Quantum Max Cut on a graph with 8 vertices and 16 edges

On 8 qubits, hᵢⱼ = (1 − SWAPᵢⱼ)/2 projects on a singlet. Bound the top eigenvalue λ of Σ hᵢⱼ over the 16 edges 1–2, 1–3, 1–8, 2–3, 2–4, 2–7, 3–4, 3–6, 3–8, 4–5, 4–6, 5–6, 5–7, 6–7, 6–8, 7–8.

Bounds are rounded outwards (lower ones down, upper ones up). Percentages come from the printed bounds, and the share of λ that the matching achieves is rounded down.

Any state's score bounds λ from below. A maximum cut, {1,4,6,7} | {2,3,5,8}, misses 2–3, 3–8, 4–6, 6–7, and scores 12/2 as a product state. Singlets on the matching 1–8, 2–7, 3–6, 4–5 leave 1/4 on the other edges, and score 4 + 12/4 = 7.

From above, a star of d edges has Σh ≤ (d+1)/2, so the positive parts of 2⟨h⟩ − 1 form a fractional matching. Its dual, yᵢ + yⱼ ≥ 1 with y = 1/2 on every vertex, gives λ ≤ (16 + 4)/2 = 10.

Squares of Hermitian operators are nonnegative, and expand by h² = h and {hᵢⱼ, hᵢₖ} = (hᵢⱼ + hᵢₖ − hⱼₖ)/2. Images are under (1 5)(2 7)(3 6)(4 8).
  (8 − 4(h₁₂ + h₁₃) − 5h₁₈)² = 64 − 30(h₁₂ + h₁₃) − 35h₁₈ − 8h₂₃ − 10(h₂₈ + h₃₈), weight 5, 2 images
  (10 − 4(h₁₂ + h₂₃ + h₂₇) − 5h₂₄)² = 100 − 38(h₁₂ + h₂₃ + h₂₇) − 45h₂₄ − 8(h₁₃ + h₁₇ + h₃₇) − 10(h₁₄ + h₃₄ + h₄₇), weight 4, 2 images
  (2 − (h₁₃ + h₂₃ + h₃₄ + h₃₆))² = 4 − 1.5(h₁₃ + h₂₃ + h₃₄ + h₃₆) − 0.5(h₁₂ + h₁₄ + h₁₆ + h₂₄ + h₂₆ + h₄₆), weight 10, 2 images
  (6 − 3(h₁₈ + h₆₈ + h₇₈) − 2h₃₈)² = 36 − 15(h₁₈ + h₆₈ + h₇₈) − 11h₃₈ − 3(h₁₃ + h₃₆ + h₃₇) − 4.5(h₁₆ + h₁₇ + h₆₇), weight 2, 2 images
  (3 − 2(h₁₃ + h₁₈ + h₃₈))² = 9 − 6(h₁₃ + h₁₈ + h₃₈), weight 17, 2 images
  (3 − 2(h₂₃ + h₂₄ + h₃₄))² = 9 − 6(h₂₃ + h₂₄ + h₃₄), weight 15, 2 images
  (3 − 2(h₃₄ + h₃₆ + h₄₆))² = 9 − 6(h₃₄ + h₃₆ + h₄₆), weight 22, 2 images
The weighted sum is ≥ 0, with constant 2×5×64 + 2×4×100 + 2×10×4 + 2×2×36 + 2×17×9 + 2×15×9 + 2×22×9 = 2636. Dropping non-edges, each coefficient of −h should reach 307:
  1–2, 5–7: 5×30 + 4×38 + 10×0.5 = 307
  1–3, 5–6: 5×30 + 4×8 + 10×1.5 + 2×3 + 17×6 = 305, short by 2 each
  1–8, 4–5: 5×35 + 2×15 + 17×6 = 307
  2–3, 6–7: 5×8 + 4×38 + 10×1.5 + 2×4.5 + 15×6 = 306, short by 1 each
  2–4, 7–8: 4×45 + 10×0.5 + 2×15 + 15×6 = 305, short by 2 each
  2–7: 2×4×38 = 304, short by 3
  3–4, 6–8: 4×10 + 10×1.5 + 2×15 + 15×6 + 22×6 = 307
  3–6: 2×10×1.5 + 2×2×3 + 2×22×6 = 306, short by 1
  3–8, 4–6: 5×10 + 10×0.5 + 2×11 + 17×6 + 22×6 = 311
Since h ≤ 1, λ ≤ (2636 + 14)/307 < 8.6320.

Diagonalization certifies 8.12515 ≤ λ ≤ 8.12516. Measured from the lower end, the stars are 23% off and these squares 6.2%. At level k of a hierarchy, a semidefinite program finds the best sum of squares of degree-k polynomials in Paulis or swaps:
  Pauli level 1 (16 moments): λ ≤ 10.4953, 29% off
  swap level 1 (130 moments): λ ≤ 8.1922, 0.83% off
  Pauli level 2 (130 moments): λ ≤ 8.1487, 0.29% off
  swap level 1 plus products of two edges (363 moments, 0.6 s): λ ≤ 8.12516, <0.001% off

Uncertified ⟨h⟩ at swap level 1 (in brackets, the top eigenstate), for one edge of each symmetry class: 0.58 (0.56) on 1–2, 0.45 (0.43) on 1–3, 0.78 (0.79) on 1–8, 0.33 (0.34) on 2–3, 0.62 (0.61) on 2–4, 0.68 (0.67) on 2–7, 0.39 (0.38) on 3–4, 0.83 (0.86) on 3–6, 0.19 (0.18) on 3–8. The relaxation puts 7.504 on the 21 pairs within {1,2,3,4,6,7,8}, where a total spin ≥ 1/2 allows (7 − 1)(7 + 3)/8 = 7.5. That constraint with its symmetry images gains almost nothing.

Total spin 4 scores 0. For each lower total spin S, the top eigenvalue, and its bound from swap level 1 with ⟨hS²⟩ = S(S+1)⟨h⟩ imposed:
  S = 3, irrep [7,1], dimension 8 − 1 = 7: x/2 ≈ 3.366, where x² − 10x + 22 = 0; bound 3.367
  S = 2, irrep [6,2], dimension 28 − 8 = 20: 5.830; bound 5.898
  S = 1, irrep [5,3], dimension 56 − 28 = 28: 7.301; bound 7.464
  S = 0, irrep [4,4], dimension 70 − 56 = 14: 8.125; bound 8.181
Only S = 0 has a bound reaching λ.

By the printed squares alone, the matching achieves 7/8.6320 ≥ 81.0% of λ.